A ground-state bootstrap for the O'Brien–Fendley chain

Each site n ∈ ℤ has a spin ½, with Pauli matrices Xₙ, Yₙ, Zₙ, and

H = Σₙ [−XₙXₙ₊₁ − Zₙ − 0.75 (ZₙXₙ₊₁Xₙ₊₂ + XₙXₙ₊₁Zₙ₊₂)].

Without a trial state, bound ⟨YₙYₙ₊₂⟩ and the energy per site, e, in every translation-invariant ground state.

Bounds are rounded outwards (lower ones down, upper ones up). Widths and percentages come from the printed bounds.

A ground state is stationary and no local operator A can lower its energy, so ⟨[H, A]⟩ = 0 and ⟨A†[H, A]⟩ ≥ 0. Here

[H, Xₙ] = 2i(−Yₙ − 0.75Xₙ₋₂Xₙ₋₁Yₙ − 0.75YₙXₙ₊₁Xₙ₊₂),
[H, Yₙ] = 2i(Xₙ − Xₙ₋₁Zₙ − ZₙXₙ₊₁ + 0.75Xₙ₋₂Xₙ₋₁Xₙ − 0.75Zₙ₋₂Xₙ₋₁Zₙ − 0.75Xₙ₋₁ZₙZₙ₊₁ − 0.75Zₙ₋₁ZₙXₙ₊₁ + 0.75XₙXₙ₊₁Xₙ₊₂ − 0.75ZₙXₙ₊₁Zₙ₊₂),
[H, Zₙ] = 2i(Xₙ₋₁Yₙ + YₙXₙ₊₁ + 0.75Zₙ₋₂Xₙ₋₁Yₙ + 0.75Xₙ₋₁YₙZₙ₊₁ + 0.75Zₙ₋₁YₙXₙ₊₁ + 0.75YₙXₙ₊₁Zₙ₊₂).

A semidefinite program over locally translation-invariant density matrices on four spins gives only ⟨YₙYₙ₊₂⟩ ≥ −1. Each line adds one equation, or the real part of one inequality, rescaled and with its strings translated to the origin. It was picked for its gain and brevity, from up to 12 violated ones tried at that step. Its value at the previous optimum and the program's new bound follow. Any last steps that gained almost nothing are left out.
- A = X₁ + iY₁: ⟨2Z₁ − X₁X₂ + 3X₁X₂Z₃ + 3Z₁X₂X₃⟩ ≥ 2 (was 0.00), and now ⟨YₙYₙ₊₂⟩ ≥ −0.604.
- A = Z₂ − iX₁Y₂: ⟨2Z₁ − 8X₁X₂ + 4X₁X₃ − 9X₁X₂Z₃ − 6Z₁X₂X₃ + 3X₁X₃Z₄⟩ ≤ −4 (was 0.80), and now ⟨YₙYₙ₊₂⟩ ≥ −0.530.
- A = 2X₁ + iY₁: ⟨20Z₁ − 16X₁X₂ + 21X₁X₂Z₃ + 21Z₁X₂X₃⟩ ≥ 16 (was 13.89), and now ⟨YₙYₙ₊₂⟩ ≥ −0.473.
- A = Y₁X₂: ⟨4Z₁ − 4X₁X₂ + 4Y₁Y₂ + 3Z₁Z₂ − 3X₁X₃ + 3Z₁Z₃ + 4X₁Z₂X₃ − 3X₁X₂X₃X₄ + 3Y₁Y₂X₃X₄ + 3Z₁X₂Z₃X₄⟩ = 0 (was 1.48), and now ⟨YₙYₙ₊₂⟩ ≥ −0.461.

Starting afresh from ⟨YₙYₙ₊₂⟩ ≤ 1:
- A = X₁ + iY₁: ⟨2Z₁ − X₁X₂ + 3X₁X₂Z₃ + 3Z₁X₂X₃⟩ ≥ 2 (was 0.00), and now ⟨YₙYₙ₊₂⟩ ≤ 0.948.
- A = Z₁X₂ + iZ₁Y₂: ⟨4Z₁ + 5X₁X₂ − X₁X₂Z₃ + 9Z₁X₂X₃ − 3Z₁X₂X₃Z₄⟩ ≥ 4 (was 0.92), and now ⟨YₙYₙ₊₂⟩ ≤ 0.925.
- A = 2X₁ + iY₁: ⟨20Z₁ − 16X₁X₂ + 21X₁X₂Z₃ + 21Z₁X₂X₃⟩ ≥ 16 (was 13.26), and now ⟨YₙYₙ₊₂⟩ ≤ 0.909.

Starting afresh from e ≤ 1.289:
- A = Y₁X₂ + iY₁Y₂: ⟨8Z₁ + 5X₁X₂ − 4Z₁Z₂ + 2X₁X₂Z₃ + 9Z₁X₂X₃ − 3X₁X₂Z₃Z₄ − 3Z₁X₂X₃Z₄⟩ ≥ 4 (was −13.20), and now e ≤ 0.343.
- A = X₁Z₂ + iY₁Z₂: ⟨4Z₁ + 5X₁X₂ + 9X₁X₂Z₃ − Z₁X₂X₃ − 3Z₁X₂X₃Z₄⟩ ≥ 4 (was −4.99), and now e ≤ 0.009.
- A = X₂ + iY₂ + iZ₁Y₂: ⟨4Z₁ + 10X₁X₂ + 8Z₁Z₂ + 15X₁X₂Z₃ + 29Z₁X₂X₃ − 6Z₁X₃X₄ + 6Z₁X₂X₃Z₄ + 6Z₁Z₂X₃X₄⟩ ≥ 8 (was −9.49), and now e ≤ −0.068.

The state may be averaged over complex conjugation and over the Pauli strings that commute with H, which settles many equations. With the remaining ones that fit the window (for single strings A within it), and the inequalities of all A on k adjacent spins, the bounds are as follows. Widths are those of e, relative to the estimate |e| ≈ 1.87341 from the trial state below.

spins | k | equations | ⟨YₙYₙ₊₂⟩ | e | width / |e| | time
3 | 1 | 0 | −0.543 to 1 | −2.062 to 0.625 | 143% | 0.07 s
4 | 2 | 2 | −0.221 to 0.791 | −1.941 to −0.671 | 68% | 0.1 s
5 | 3 | 10 | 0.024 to 0.164 | −1.887 to −1.672 | 11% | 0.8 s
6 | 3 | 46 | 0.034 to 0.132 | −1.885 to −1.719 | 8.9% | 8 s

A matrix-product state of bond dimension 32 has ⟨YₙYₙ₊₂⟩ = 0.0663 and proves e ≤ −1.87341. On six spins:

conditions | ⟨YₙYₙ₊₂⟩
equations only | −0.697 to 0.742
equations, k = 1 | −0.225 to 0.428
equations, k = 2 | −0.064 to 0.319
equations, k = 3 | 0.034 to 0.132
e ≤ −1.87341 only | −0.013 to 0.134
equations, k = 3, e ≤ −1.87341 | 0.049 to 0.080

The interval from commutators, of width 0.098, is 1.5 times narrower than the one from the trial energy, of width 0.147. On six spins positivity alone gives e ≥ −1.885, and commutators add nothing to these digits. Without a trial state, the best bounds are 0.034 ≤ ⟨YₙYₙ₊₂⟩ ≤ 0.132 and −1.885 ≤ e ≤ −1.719. They come from the first table's row for six spins. The programs' certificates are not printed.